Frustrated array of π junctions on the cross-linked ladder: moment bootstrap

On the infinite cross-linked ladder (two legs, with both diagonals in every square), each site has a phase θ and an integer charge n = −i∂/∂θ. A site has 2 leg bonds, 1 rung bond and 2 diagonal bonds. With θ_ij = θ_i − θ_j,
H = ½ Σ n_i² + Σ_leg cos θ_ij + 2 Σ_rung cos θ_ij + 2 Σ_diagonal cos θ_ij.
Bound the ground-state energy per site, e.

Bounds and proved ranges are rounded outwards (lower ends down, upper ends up). Gaps come from the rounded bounds.

A first lower bound is an uncertainty relation. Let C + iS = −Σ_leg exp i(θ − θ_j) − 2 exp i(θ − θ_rung) − 2 Σ_diagonal exp i(θ − θ_j) around a site, so that C² + S² ≤ 64. For A = n − i(1/4)S, A†A ≥ 0 reads n² ≥ ¼C − (1/16)S². A site's energy is at least ½n² − ½C ≥ (1/32)C² − (3/8)C − 2, so e ≥ −25/8.

Trial states give the upper bounds −1.0644 from a mean-field product with |⟨exp iθ⟩| = 0.86; −1.1247 from a product of clusters of 4 sites; −1.1244, −1.1601, −1.1699 and −1.1718 from matrix-product states of bond dimension 2, 4, 8 and 12.

The bootstrap works with the moments of a large periodic lattice's ground state, which stays a ground state when averaged over the space group, complex conjugation, the global phase and (θ, n) → (−θ, −n). Let 1 be a neighbour of site 0 across a leg bond, 2 be a neighbour across a rung bond and 3 be a neighbour across a diagonal bond, with a prime for another such neighbour, and average over the choices. Products are Weyl-ordered. Then
e = ½⟨n²⟩ + ⟨cos(θ₀ − θ₁)⟩ + ⟨cos(θ₀ − θ₂)⟩ + 2⟨cos(θ₀ − θ₃)⟩.
Minimizing this under constraints that the ground state obeys gives a lower bound. For any operators O, the matrix ⟨O†O′⟩ is positive (positivity), and ⟨[H, O]⟩ = 0 (stationarity). As no O can lower the energy, the matrix G(O, O′) = ½⟨O†[H, O′] + O′†[H, O]⟩ is positive too (stability). For example,
⟨[H, n₀ exp i(θ₀ − θ₁)]⟩ = 1/2 + ½⟨cos(θ₁ − θ₁′)⟩ + ⟨cos(θ₁ − θ₂)⟩ + 2⟨cos(θ₁ − θ₃)⟩ − ⟨n₀n₁ cos(θ₀ − θ₁)⟩ + ⟨n₀² cos(θ₀ − θ₁)⟩ − ½⟨cos(2θ₀ − 2θ₁)⟩ − ½⟨cos(2θ₀ − θ₁ − θ₁′)⟩ − ⟨cos(2θ₀ − θ₁ − θ₂)⟩ − 2⟨cos(2θ₀ − θ₁ − θ₃)⟩ = 0
⟨[H, n₀ exp i(θ₀ − θ₂)]⟩ = 1 + ⟨cos(θ₁ − θ₂)⟩ + 2⟨cos(θ₂ − θ₃)⟩ − ⟨n₀n₂ cos(θ₀ − θ₂)⟩ + ⟨n₀² cos(θ₀ − θ₂)⟩ − ⟨cos(2θ₀ − 2θ₂)⟩ − ⟨cos(2θ₀ − θ₁ − θ₂)⟩ − 2⟨cos(2θ₀ − θ₂ − θ₃)⟩ = 0
G(n, n) = −⟨cos(θ₀ − θ₁)⟩ − ⟨cos(θ₀ − θ₂)⟩ − 2⟨cos(θ₀ − θ₃)⟩
G(exp(iθ), exp(iθ)) = 1/2
G(n exp(iθ), n exp(iθ)) = 1/8 + (3/2)⟨n²⟩ − ⟨cos(θ₀ − θ₁)⟩ − ⟨cos(θ₀ − θ₂)⟩ − 2⟨cos(θ₀ − θ₃)⟩
G(exp(iθ), n exp(iθ)) = 1/4 + ⟨n²⟩

The first rung is positivity for the operators 1, n₀, and n_j and exp ±iθ_0j for the 5 neighbours j of site 0. Later rungs add stationarity and stability, which grow with the moments in use, and these groups of operators (not counting any that the first rung has):
phases (30 operators): exp iθ within seven steps
far (32 operators): n and exp iθ_ij on bonds with an end within one step
two-step (28 operators): exp iθ_ik for two-step paths ijk that contain site 0
doubles (70 operators): exp 2iθ_ij on bonds at site 0, and exp ±i(θ_ji + θ_jk) for paths ijk that contain site 0
kicks (32 operators): exp iθ_i times 1, n_i, n_j or exp iθ_ij on the same bonds
currents (20 operators): n_i exp ±iθ_ij there
Each dual certificate is checked in interval arithmetic. Its residual is controlled by a priori bounds from ⟨n²⟩ ≤ 8.1, which holds because e is at most the energy of n = 0.

Each row keeps the earlier constraints. Where there was a choice, the first column shows the gap that each candidate would leave, and the best was taken. Gaps to −1.1718 are relative to the best trial state's gain over the state n = 0, which is 1.1718.
gap if added | added | moments | largest matrix | e ≥ | gap | seconds (other candidates excluded)
– | first rung | 20 | 17 | −1.3354 | 14% | 0.02
phases 14%, far 11%, two-step 11%, doubles 6.8%, kicks 7.9%, currents 8.2%, stationarity 14%, stability 14% | doubles | 355 | 87 | −1.2518 | 6.8% | 0.3
phases 6.8%, far 4.3%, two-step 5.4%, kicks 6.8%, currents 5.5%, stationarity 6.8%, stability 6.8% | far | 497 | 119 | −1.2227 | 4.3% | 0.7
phases 4.3%, two-step 4.1%, kicks 4.3%, currents 3.2%, stationarity 4.3%, stability 4.3% | currents | 567 | 139 | −1.2096 | 3.2% | 0.9
phases 3.2%, two-step 3.2%, kicks 3.2%, stationarity 3.2%, stability 3.0% | stability | 1263 | 139 | −1.2072 | 3.0% | 5
phases 3.0%, two-step 2.9%, kicks 3.0%, stationarity 2.9% | stationarity | 1263 | 139 | −1.2056 | 2.9% | 6
phases 2.9%, two-step 2.8%, kicks 2.9% | two-step | 1332 | 155 | −1.2041 | 2.8% | 6
phases 2.8%, kicks 2.8% | phases | 1352 | 155 | −1.2041 | 2.8% | 6
– | kicks | 1714 | 155 | −1.2024 | 2.6% | 10
The last rung has 155 stationarity equations. Its gap is 3.5% without currents, 3.3% without doubles, 2.9% without stability, 2.8% without far, 2.8% without two-step, 2.8% without phases, 2.8% without kicks and 2.7% without stationarity.

Some optimal moments of the first and last rungs follow. They are uncertified, and quantities at an optimum use their unrounded values. Extremizing a moment on the last rung, with the energy held below the best trial state's, proves a range for it. A dash marks a first-rung moment that isn't in e, or a range that wasn't calculated.
moment | first rung | last rung | proved range
⟨n²⟩ | 0.55 | 0.74 | 0.66 to 0.85
⟨cos(θ₀ − θ₁)⟩ | −0.03 | 0.07 | −0.70 to 0.70
⟨cos(θ₀ − θ₂)⟩ | −0.04 | −0.12 | −0.75 to 0.66
⟨cos(θ₀ − θ₃)⟩ | −0.769 | −0.760 | –
⟨n₀n₁⟩ | – | 0.004 | –
⟨cos(2θ₀ − 2θ₁)⟩ | – | 0.198 | –
At the last optimum, G(exp(iθ), n exp(iθ))² ≤ G(exp(iθ), exp(iθ)) G(n exp(iθ), n exp(iθ)) reads 0.986² ≤ 0.500 × 2.80. In all, −1.2024 ≤ e ≤ −1.1718. Fitted to the last rung's moments, the operator A ≈ n₀ + 0.23i Σ_leg sin θ_0j + 0.49i Σ_rung sin θ_0j + 1.03i Σ_diagonal sin θ_0j − 0.044i Σ_leg sin 2θ_0j − 0.047i Σ_rung sin 2θ_0j + 0.17i Σ_diagonal sin 2θ_0j has ⟨A†A⟩ = 0.028 before rounding, against 0.74 for its first term alone, so its square is a nearly tight constraint.

With doubles, far, currents, stability and stationarity added, at other Josephson couplings:
factor | e ≥ | trial state's e | ⟨n²⟩
1/4 | −0.156 | −0.133 | 0.13 to 0.35
1/2 | −0.464 | −0.432 | 0.33 to 0.60
2 | −2.849 | −2.807 | 1.03 to 1.23
4 | −6.347 | −6.285 | 1.54 to 1.78